Weighted cluster bounds for the infinite-U Hubbard model on a chain with 8-rings and four sites per cell at n = 3/4

Spin-½ electrons move on an infinite one-dimensional lattice with sites A, B, C and D in each cell, and the operators c are projected so that no site is doubly occupied. Each cell's bonds, with the far end's cell offset in brackets, are of three types:
  α: A–D, B–C
  β: B–D
  γ: A–A(1), C–C(1)
Coordination numbers are 3 for A and C, and 2 for B and D.

  H = −Σ_bonds t T_ij,

with T_ij = Σ_σ (c†_iσ c_jσ + h.c.) and n_i = n_i↑ + n_i↓. Here t = 1. There are n = 3/4 electrons per site, or 3 per cell, and e is the ground-state energy per site. How well do clusters of 2 to 10 sites bound e from below?

Bounds are rounded outwards (lower ones down, upper ones up), and levels are rounded down unless marked “about”; a tiny safety margin can shift even round values. Unless stated otherwise, gaps and percentages come from the printed numbers.

Single bonds. Sharing each site's terms equally among its bonds writes H − μ Σ n_i, with μ = 2.5, as a sum of two-site operators h.
  α, 2 per cell (1 = A, 2 = D): h = −T_12 − (5/6) n_1 − 1.25 n_2. With N = 0 to 2 electrons the lowest levels are 0, −25/24 − (1/24)√601 ≥ −2.0632 and −25/12.
  β, 1 per cell (1 = B, 2 = D): h = −T_12 − 1.25(n_1 + n_2). The levels are 0, −2.25 and −2.5.
  γ, 2 per cell (1 = A, 2 = A): h = −T_12 − (5/6)(n_1 + n_2). The levels are 0, −11/6 and −5/3.
A cell has ⟨Σ n_i⟩ = 3, so e ≥ [2 × (−2.0834) − 2.5 + 2 × (−1.8334) + 2.5 × 3]/4 = −0.7084.

Upper bounds come from trial states. Uncorrelated sites, filled at random, have energy 0. A Fermi sea with one fixed spin direction on each site (a net spin of 0.38 per site) gives e ≤ −0.5024. Matrix-product states of bond dimension 16, 40 and 100 give e ≤ −0.5112, −0.5160 and −0.5194. A gap is the distance from a lower bound to −0.5194, relative to the energy 0.5194 gained over the uncorrelated sites.

Anderson's clusters. Averaging a ground state over the lattice's symmetries keeps its energy and gives equivalent terms equal means. The equivalent sites are A ~ C and B ~ D. So if a cluster operator h has the same total coefficient, for each type of term, as one cell of H − μ Σ n_i, then 4e − 3μ = ⟨h⟩, which is at least the lowest level λ of h over all sectors of particle number and Sᶻ. Each bound has its own best μ, and a cluster's means refer to a mixture of the lowest states of h with the right density. Several clusters (I, II, …) may share h, and then their λ add. In equal sharing, each of them counts once for every symmetric copy that it has per cell. The table gives the lower bound on e when each total is shared equally, and when the shares are optimized. Sites are named by position, so B1 is site B of cell 1.
row | sites | shape | bonds | largest sector | equal weights | optimized | gap | seconds
(a) | A0 B0 D0; A0 D0 A1 | path; path | 1α 1β; 1α 1γ | 6 | −0.7092 | −0.6546 | 26% | <0.1
(b) | A0 B0 D0 A1 | path | 1α 1β 1γ | 12 | −0.7303 | −0.6546 | 26% | <0.1
(c) | A0 B0 C0 D0 A1 | path | 2α 1β 1γ | 30 | −0.6842 | −0.6308 | 21% | 0.1
(d) | A0 A1 B1 D1 A2 | tree | 1α 1β 2γ | 30 | −0.6860 | −0.5895 | 13% | 0.1
(e) | A0 B0 C0 D0 A1 C1 | path | 2α 1β 2γ | 90 | −0.6346 | −0.6236 | 20% | 0.1
(f) | A0 A1 B1 C1 D1 A2 | tree | 2α 1β 2γ | 90 | −0.6300 | −0.5864 | 13% | 0.2
(g) | A0 B0 C0 D0 A1 B1 C1 | path | 3α 1β 2γ | 210 | −0.6359 | −0.6222 | 20% | 0.7
(h) | A0 A1 B1 D1 A2 D2 A3 | tree | 2α 1β 3γ | 210 | −0.6392 | −0.5720 | 10% | 0.5
(i) | A0 B0 C0 D0 A1 B1 C1 D1 | 8-ring | 4α 2β 2γ | 560 | −0.6222 | −0.6222 | 20% | 0.1
(j) | A0 A1 B1 D1 A2 B2 D2 A3 | tree | 2α 2β 3γ | 560 | −0.6683 | −0.5701 | 9.8% | 0.4
(k) | A0 B0 C0 D0 A1 B1 C1 D1 A2 | 8-ring, one dangling site | 4α 2β 3γ | 1680 | −0.5942 | −0.5709 | 9.9% | 2
(l) | A0 A1 B1 C1 D1 A2 B2 D2 A3 | tree | 3α 2β 3γ | 1680 | −0.6146 | −0.5617 | 8.1% | 2
(m) | A0 B0 C0 D0 A1 B1 C1 D1 A2 C2 | 8-ring, two dangling sites | 4α 2β 4γ | 4200 | −0.5906 | −0.5649 | 8.8% | 7
With equal weights (b), (g), (h) and (j) each lose to some smaller cluster. Optimized, (d) with 5 sites beats every equal-weight row. At equal size, optimized (j) beats (i) and (l) beats (k) despite having fewer bonds.

Number the sites as listed, from 1. Row (a) has bonds α 13, β 23 in I and α 12, γ 13 in II. Its optimized weights, at μ = 2.62, round to
  h on I = −0.44 T_13 − T_23 − 0.27 n_1 − n_2 − 1.71 n_3.
  h on II = −1.56 T_12 − 2 T_13 − 2.97 n_1 − 2 n_3 − 2.53 n_2.
With 0, 1, 2, … electrons the lowest levels are about 0.00, −2.48, −2.982, −2.980 on I; 0.00, −5.16, −7.497, −7.500 on II. The proved minima give e ≥ [−2.9816 − 7.5001 + 2.62 × 3]/4 ≥ −0.6555. A separate certificate, not shown, has less rounded coefficients, and its own minima over all particle numbers give −0.6546.

Row (d) has bonds α 24, β 34, γ 12 25. Its optimized weights, at μ = 1.49, round to
  h = −2 T_24 − T_34 − 2(T_12 + T_25)/2 − 0.59(n_1 + n_5)/2 − 2.39 n_2 − 0.53 n_3 − 2.45 n_4.
The levels are about 0.00, −4.76, −6.40, −6.829, −6.828, −5.96. The proved minimum gives e ≥ [−6.8290 + 1.49 × 3]/4 ≥ −0.5898. A separate certificate with less rounded coefficients gives −0.5895.

Row (f) has bonds α 25 34, β 35, γ 12 26. Its optimized weights, at μ = 1.58, round to
  h = −1.66 T_25 − 0.34 T_34 − T_35 − 2(T_12 + T_26)/2 − 0.74(n_1 + n_6)/2 − 2.19 n_2 − 0.23 n_4 − 1.02 n_3 − 2.14 n_5.
The levels are about 0.00, −4.24, −6.10, −6.81, −7.086, −7.086, −6.32. The proved minimum gives e ≥ [−7.0857 + 1.58 × 3]/4 ≥ −0.5865. A separate certificate with less rounded coefficients gives −0.5864.

Row (l) has bonds α 25 34 68, β 35 78, γ 12 26 69. In its certificate, at μ = 1.5, h is the sum over rows of the coefficient times the average of the operators.
operators | equal share | mean at equal shares (uncertified) | optimized coefficient, rounded
T_ij on α bonds, total −2:
  T_25 | 1/3 | 0.53 | −1.03
  T_34 | 1/3 | 0.53 | −0.26
  T_68 | 1/3 | 0.57 | −0.71
T_ij on β bonds, total −1:
  T_35 | 1/2 | 0.47 | −0.73
  T_78 | 1/2 | 0.22 | −0.27
T_ij on γ bonds, total −2:
  T_12 | 1/3 | 0.50 | −0.5
  T_26 | 1/3 | 0.50 | −1.06
  T_69 | 1/3 | 0.53 | −0.44
n_i on A and C, total −3:
  n_1 | 1/5 | 0.82 | −0.16
  n_2 | 1/5 | 0.59 | −1.42
  n_4 | 1/5 | 0.76 | −0.1
  n_6 | 1/5 | 0.56 | −1.18
  n_9 | 1/5 | 0.82 | −0.14
n_i on B and D, total −3:
  n_3 | 1/4 | 0.69 | −0.75
  n_5 | 1/4 | 0.74 | −1.4
  n_7 | 1/4 | 0.94 | −0.12
  n_8 | 1/4 | 0.78 | −0.73
The levels are about 0.00, −3.01, −4.86, −5.88, −6.39, −6.67, −6.748, −6.746, −6.60, −6.00. The proved minimum gives e ≥ [−6.7480 + 1.5 × 3]/4 = −0.5620. A separate certificate with less rounded coefficients gives −0.5617. Equal weights let ⟨n_9⟩ exceed ⟨n_6⟩ by 0.26, and the optimum brings both to about 0.70.

Reweighting (l) gains 0.0529, or 56% of its gap at equal weights. By the unrounded bounds of separate runs, reweighting only n_i gives 78% of that gain and only T_ij gives 13%.

The gap 0.0423 of (l) splits among the terms of H by the difference of their uncertified means:
term | coefficient per site | mean in the bound | in the best trial state | part of the gap
T_ij on α bonds | −0.5 | 0.4376 | 0.4236 | 0.007
T_ij on β bonds | −0.25 | 0.3565 | 0.3693 | −0.003
T_ij on γ bonds | −0.5 | 0.5075 | 0.4306 | 0.038

Result: −0.5617 ≤ e ≤ −0.5194, a gap of 8.1%. The lower bound comes from the separate certificate for row (l). The best mean-field energy found, −0.5024, is too high by 0.0170 to 0.0593.